The equation of state of the extended Hubbard model on the diamond chain

Spin-½ electrons move on an infinite one-dimensional lattice with sites A, B and C in each cell. Each cell's bonds, with the far end's cell offset in brackets, are A–B, A–C, B–A(1), C–A(1). Coordination numbers are 4 for A, and 2 for B and C.

  H = Σ_bonds [−t T_ij + V n_i n_j] + Σ_sites U d_i,

with T_ij = Σ_σ (c†_iσ c_jσ + h.c.), n_i = n_i↑ + n_i↓ and d_i = n_i↑ n_i↓. Here t = 1, V = 1.5 and U = 10. Let e(n) be the ground-state energy per site at n electrons per site. What do bounds on it prove about the chemical potential, the charge gap at n = 4/3 and phase separation?

Bounds are rounded outwards (lower ones down, upper ones up), the lines' intercepts down and trial values Φ up; a tiny safety margin can shift even round values. Percentages come from the printed numbers.

Lower bounds come from Anderson's argument. In a symmetry-averaged state equivalent terms have equal means, so one cell of H − μ Σ n_i has the same mean as any cluster operator h with the same total coefficient for each type of term. That mean is at least the lowest level of h over all particle numbers. The equivalent sites are B ~ C. The coefficients are optimized on the sites A0 B0 C0 A1, and then on A0 B0 C0 A1 B1 C1 A2 B2, in 4 s a point. Sites are named by position, so B1 is site B of cell 1. Upper bounds are from matrix-product states of bond dimension up to 56. The gap between the two is given relative to the energy that the upper bound gains over uncorrelated sites, filled at random so as to minimize just the on-site terms.

At n = 4/3, with sites numbered from 1 as listed, the coefficients on four sites, at μ = 12.09, round to
  h = −4(T_12 + T_13 + T_24 + T_34)/4 + 10(d_1 + d_4)/2 + 20(d_2 + d_3)/2 + 6(n_1 n_2 + n_1 n_3 + n_2 n_4 + n_3 n_4)/4 − 12.09(n_1 + n_4)/2 − 24.18(n_2 + n_3)/2.
With 0, 1, 2, … electrons the lowest levels are about 0.00, −12.69, −24.74, −29.70, −32.225, −32.224, −30.17, −25.04, −18.54. The proved minimum gives e ≥ [−32.2248 + 12.09 × 4]/3 = 5.3784. A separate certificate, not shown, has less rounded coefficients, and its own minimum over all particle numbers gives 5.3785.

The table's other lower bounds, including all those on 8 sites, come from separate certificates that are not shown. Unless stated otherwise, what follows uses the better lower bound in each row. Each certificate holds at every density, as a line of slope μ below e(n).
n | lower bound, 4 sites | lower bound, 8 sites | upper bound | uncorrelated sites | gap | the better bound's line
1/6 | −0.4715 | −0.4414 | −0.4222 | 0.0556 | 4.0% | −0.0981 − 2.06n
1/3 | −0.7306 | −0.6417 | −0.5977 | 0.2222 | 5.4% | −0.5574 − 0.253n
1/2 | −0.8408 | −0.5424 | −0.4937 | 0.5000 | 4.9% | −1.0869 + 1.089n
2/3 | −0.3948 | −0.3120 | −0.3055 | 0.8889 | 0.54% | −2.6174 + 3.458n
5/6 | 0.3322 | 0.4857 | 0.5321 | 1.3889 | 5.4% | −4.0768 + 5.475n
1 | 1.4522 | 1.5943 | 1.6167 | 2.0000 | 5.8% | −7.7347 + 9.329n
4/3 | 5.3785 | 5.5609 | 5.6225 | 6.8889 | 4.9% | −10.9978 + 12.419n
5/3 | 10.4719 | 10.4888 | 10.4915 | 12.2222 | 0.16% | −22.7962 + 19.971n
11/6 | 14.1461 | 14.1702 | 14.1789 | 15.0556 | 0.99% | −27.2503 + 22.593n
Exactly, e(0) = 0 and e(2) = 18.

Since e is convex, its slopes on either side of n lie between those of any chords to a lower and a higher density. The best chords give:
  n = 1/6: μ ≥ (−0.4414 − 0)/(1/6) ≥ −2.65 and μ ≤ (−0.5977 + 0.4414)/(1/6) ≤ −0.93
  n = 1/3: μ ≥ (−0.6417 + 0.4222)/(1/6) ≥ −1.32 and μ ≤ (−0.4937 + 0.6417)/(1/6) ≤ 0.89
  n = 1/2: μ ≥ (−0.5424 + 0.5977)/(1/6) ≥ 0.33 and μ ≤ (−0.3055 + 0.5424)/(1/6) ≤ 1.43
  n = 2/3: μ ≥ (−0.3120 + 0.4937)/(1/6) ≥ 1.09 and μ ≤ (0.5321 + 0.3120)/(1/6) ≤ 5.07
  n = 5/6: μ ≥ (0.4857 + 0.3055)/(1/6) ≥ 4.74 and μ ≤ (1.6167 − 0.4857)/(1/6) ≤ 6.79
  n = 1: μ ≥ (1.5943 − 0.5321)/(1/6) ≥ 6.37 and μ ≤ (5.6225 − 1.5943)/(1/3) ≤ 12.09
  n = 4/3: μ ≥ (5.5609 − 1.6167)/(1/3) ≥ 11.83 and μ ≤ (10.4915 − 5.5609)/(1/3) ≤ 14.80
  n = 5/3: μ ≥ (10.4888 − 5.6225)/(1/3) ≥ 14.59 and μ ≤ (14.1789 − 10.4888)/(1/6) ≤ 22.15
  n = 11/6: μ ≥ (14.1702 − 10.4915)/(1/6) ≥ 22.07 and μ ≤ (18 − 14.1702)/(1/6) ≤ 22.98
The charge gap at n = 4/3, the jump of the slope, is at most 14.80 − 11.83 = 2.97. Chords cannot show that it is positive.

If two densities coexist, e is linear between them. That rules out these pairs, and any that enclose them:
  0 and 1/3: mixed with weights 1/2 and 1/2, they have energy at least −0.3209, but e(1/6) ≤ −0.4222;
  1/6 and 1/2: mixed with weights 1/2 and 1/2, they have energy at least −0.4919, but e(1/3) ≤ −0.5977;
  1/3 and 2/3: mixed with weights 1/2 and 1/2, they have energy at least −0.4769, but e(1/2) ≤ −0.4937;
  1/2 and 5/6: mixed with weights 1/2 and 1/2, they have energy at least −0.0284, but e(2/3) ≤ −0.3055;
  2/3 and 1: mixed with weights 1/2 and 1/2, they have energy at least 0.6411, but e(5/6) ≤ 0.5321;
  5/6 and 4/3: mixed with weights 2/3 and 1/3, they have energy at least 2.1774, but e(1) ≤ 1.6167;
  1 and 5/3: mixed with weights 1/2 and 1/2, they have energy at least 6.0415, but e(4/3) ≤ 5.6225;
  4/3 and 11/6: mixed with weights 1/3 and 2/3, they have energy at least 11.3004, but e(5/3) ≤ 10.4915;
  5/3 and 2: mixed with weights 1/2 and 1/2, they have energy at least 14.2444, but e(11/6) ≤ 14.1789.

At a given μ the density minimizes e − μn. A line a + sn and a trial value Φ of e − μn then require a + (s − μ)n ≤ Φ.
  At μ = 3 the state with n = 2/3 reaches −2.3055, so n ≥ (−2.3055 + 1.0869)/(1.089 − 3) ≥ 0.63 and n ≤ (−2.3055 + 2.6174)/(3.458 − 3) ≤ 0.69.
  At μ = 8 the state with n = 1 reaches −6.3833, so n ≥ (−6.3833 + 4.0768)/(5.475 − 8) ≥ 0.91 and n ≤ (−6.3833 + 7.7347)/(9.329 − 8) ≤ 1.02.
  At μ = 12.5 the state with n = 4/3 reaches −11.0441, so n ≥ (−11.0441 + 7.7347)/(9.329 − 12.5) ≥ 1.04 and n ≤ (−11.0441 + 22.7962)/(19.971 − 12.5) ≤ 1.58.
  At μ = 17.5 the state with n = 5/3 reaches −18.6751, so n ≥ (−18.6751 + 10.9978)/(12.419 − 17.5) ≥ 1.51 and n ≤ (−18.6751 + 22.7962)/(19.971 − 17.5) ≤ 1.67.